Building a superpotential for a Coulomb-plus-square-root potential for bottom–charm mesons, one function at a time

In the continuum in three dimensions, H = −0.4∇² + V(r), in GeV and GeV⁻¹, for a reduced mass of 1.25, with V(r) = −0.2/r + 0.7√r. Bound the lowest level E with ℓ = 2 and with ℓ = 4 by factorizing H. Errors are relative to the kinetic energy.

Bounds are rounded outwards (lower ones down, upper ones up). Errors come from the printed numbers, unless stated otherwise.

For ℓ = 2 and any φ(r), let A = d/dr − 3/r + φ. On reduced radial functions H = 0.4A†A + L, where L = V + 0.4(φ′ + 6φ/r − φ²), so E ≥ inf L (Barta), as A†A ≥ 0. If the solution of Au = 0 has a finite norm and energy, it gives the upper bound ⟨L⟩. Maximizing inf L is a convex problem. Of 28 candidate terms, each step adds the one that does best and can be rounded and proved in interval arithmetic, with near ties going to the shorter formula. A few of the others, picked by rank, are compared with it, using unrounded and uncertified optima. The tables give each step's bounds, L at a few radii, and the time to round and prove the lower bound. Errors are measured from the middle of the node count's interval.

1. Alone, a constant leaves an error of 17%. Using 1/(10 + r) instead would make it 1.5 times as large, and using e^(−0.1r) instead would make it 1.6 times as large. With φ = 0.9, L = 1.96/r − 0.324 + 0.7√r ≥ 1.54, tightest at r ≈ 3.2. Here u = r³ exp(−0.9r).
2. Adding e^(−0.2r) removes 98% of the error. That gain would be 99% as large with 1/(10 + r), 95% with r/√(25 + r²) and under 1% with 1/r. With φ = 1.66 − 1.457e^(−0.2r), L = 3.784/r − 1.10224 + 0.7√r − 3.4968e^(−0.2r)/r + 2.051456e^(−0.2r) − 0.8491396e^(−0.4r) ≥ 1.6012, tightest at r ≈ 2.1 and 4.2. Here u = r³ exp(−1.66r − 7.285e^(−0.2r)).
3. Adding r e^(−0.01r²) removes 62% of the error. That gain would be 51% as large with r e^(−0.1r), 29% with e^(−0.1r) and under 1% with 1/r. With φ = 2.05 − 1.869e^(−0.2r) − 0.05957r e^(−0.01r²), L = 4.72/r − 1.681 + 0.7√r − 0.166796e^(−0.01r²) + 0.0976948r e^(−0.01r²) + 0.00047656r²e^(−0.01r²) − 0.00141943396r²e^(−0.02r²) − 4.4856e^(−0.2r)/r + 3.21468e^(−0.2r) − 0.089069064r e^(−0.01r(20 + r)) − 1.3972644e^(−0.4r) ≥ 1.60191, tightest at r ≈ 2.0 and 4.1.
4. Adding r e^(−0.25r²) removes 42% of the error. That gain would be 65% as large with r e^(−r). With φ = 2.044 − 1.873e^(−0.2r) − 0.05725r e^(−0.01r²) + 0.0063r e^(−0.25r²), φ′ = 0.3746e^(−0.2r) + 0.001145(r² − 50)e^(−0.01r²) + 0.00315(2 − r²)e^(−0.25r²) and L ≥ 1.60209, tightest at r ≈ 2.4 and 4.6.
5. Adding r/(100 + r²) removes 73% of the error. That gain would be 89% as large with r/√(1 + r²). With φ = 2.34 − 2.196e^(−0.2r) − 0.0315r e^(−0.01r²) + 0.0098r e^(−0.25r²) − 6.936r/(100 + r²), φ′ = 0.4392e^(−0.2r) + 0.00063(r² − 50)e^(−0.01r²) + 0.0049(2 − r²)e^(−0.25r²) + 6.936(10 + r)(r − 10)/(100 + r²)² and L ≥ 1.602272, tightest at r ≈ 2.9 and 4.6.

A validated node count gives 1.602339138 < E < 1.602339139, with a kinetic energy near 0.358.
step | lower | error | upper | error | L(1) | L(2.4) | L(3.5) | L(4.7) | L(7) | time
1 | 1.54 | 17% | 1.621 | 5.2% | 2.336 | 1.577 | 1.546 | 1.611 | 1.808 | 5 ms
2 | 1.6012 | 0.32% | 1.602359 | 0.0055% | 1.6292 | 1.6016 | 1.6017 | 1.6016 | 1.6214 | 30 ms
3 | 1.60191 | 0.12% | 1.6023405 | 0.00038% | 1.6203 | 1.60210 | 1.60207 | 1.60213 | 1.60584 | 50 ms
4 | 1.60209 | 0.070% | 1.60233990 | 0.00021% | 1.6182 | 1.60210 | 1.60223 | 1.60210 | 1.60378 | 90 ms
5 | 1.602272 | 0.019% | 1.602339197 | 0.000016% | 1.60488 | 1.602322 | 1.602308 | 1.602273 | 1.603231 | 0.1 s

Refitting without one term multiplies the final unrounded error by 25 (a constant), 22 (e^(−0.2r)), 3.3 (r e^(−0.01r²)), 6.5 (r e^(−0.25r²)) and 3.8 (r/(100 + r²)). At step 5 the dual optimum (uncertified), the lowest-energy distribution that these terms can't rule out, puts probabilities 0.061, 0.495, 0.441 and 0.003 at r ≈ 1.49, 2.83, 4.63 and 10.6. Its ⟨r⟩ ≈ 3.57 and ⟨V⟩ ≈ 1.24 compare with the true 3.57 and 1.24.

For ℓ = 4, L = V + 0.4(φ′ + 10φ/r − φ²).

1. Alone, a constant leaves an error of 11%. Using 1/(20 + r) instead would make it 1.4 times as large, and using e^(−0.05r) instead would make it 1.4 times as large. With φ = 1, L = 3.8/r − 0.4 + 0.7√r ≥ 1.925, tightest at r ≈ 4.9. Here u = r⁵ exp(−r).
2. Adding 1/(10 + r) removes 99% of the error. That gain would be 99.6% as large with r e^(−0.05r). With φ = 2.68 − 25.274/(10 + r), L = 10.52/r − 2.87296 + 0.7√r − 101.096/(r(10 + r)) + 54.187456/(10 + r) − 245.4004304/(10 + r)² ≥ 1.97003, tightest at r ≈ 3.2 and 5.8. Here u = r⁵ (10 + r)^(25.274) exp(−2.68r).
3. Adding r e^(−0.01r²) removes 61% of the error. That gain would be 92% as large with r/(100 + r²). With φ = 2.77 − 26.11/(10 + r) − 0.00858r e^(−0.01r²), L = 10.88/r − 3.06916 + 0.7√r − 0.037752e^(−0.01r²) + 0.01901328r e^(−0.01r²) + 0.00006864r²e^(−0.01r²) − 0.00002944656r²e^(−0.02r²) − 104.44/(r(10 + r)) + 57.85976/(10 + r) − 0.17921904r e^(−0.01r²)/(10 + r) − 262.24884/(10 + r)² ≥ 1.97027, tightest at r ≈ 4.1 and 6.5.

A validated node count gives 1.970421888 < E < 1.970421890, with a kinetic energy near 0.418.
step | lower | error | upper | error | L(2) | L(3.9) | L(5.2) | L(6.6) | L(9) | time
1 | 1.925 | 11% | 1.984 | 3.2% | 2.490 | 1.957 | 1.927 | 1.974 | 2.122 | 6 ms
2 | 1.97003 | 0.094% | 1.9704253 | 0.00082% | 1.97611 | 1.97022 | 1.97012 | 1.97032 | 1.97692 | 30 ms
3 | 1.97027 | 0.036% | 1.97042243 | 0.00013% | 1.9813 | 1.97028 | 1.97032 | 1.97028 | 1.97133 | 50 ms

At step 3 the dual optimum (uncertified), the lowest-energy distribution that these terms can't rule out, puts probabilities 0.51 and 0.49 at r ≈ 3.98 and 6.59. Its ⟨r⟩ ≈ 5.26 and ⟨V⟩ ≈ 1.55 compare with the true 5.25 and 1.55.

These factorizations alone put the excitation energy between 0.36793 and 0.36816.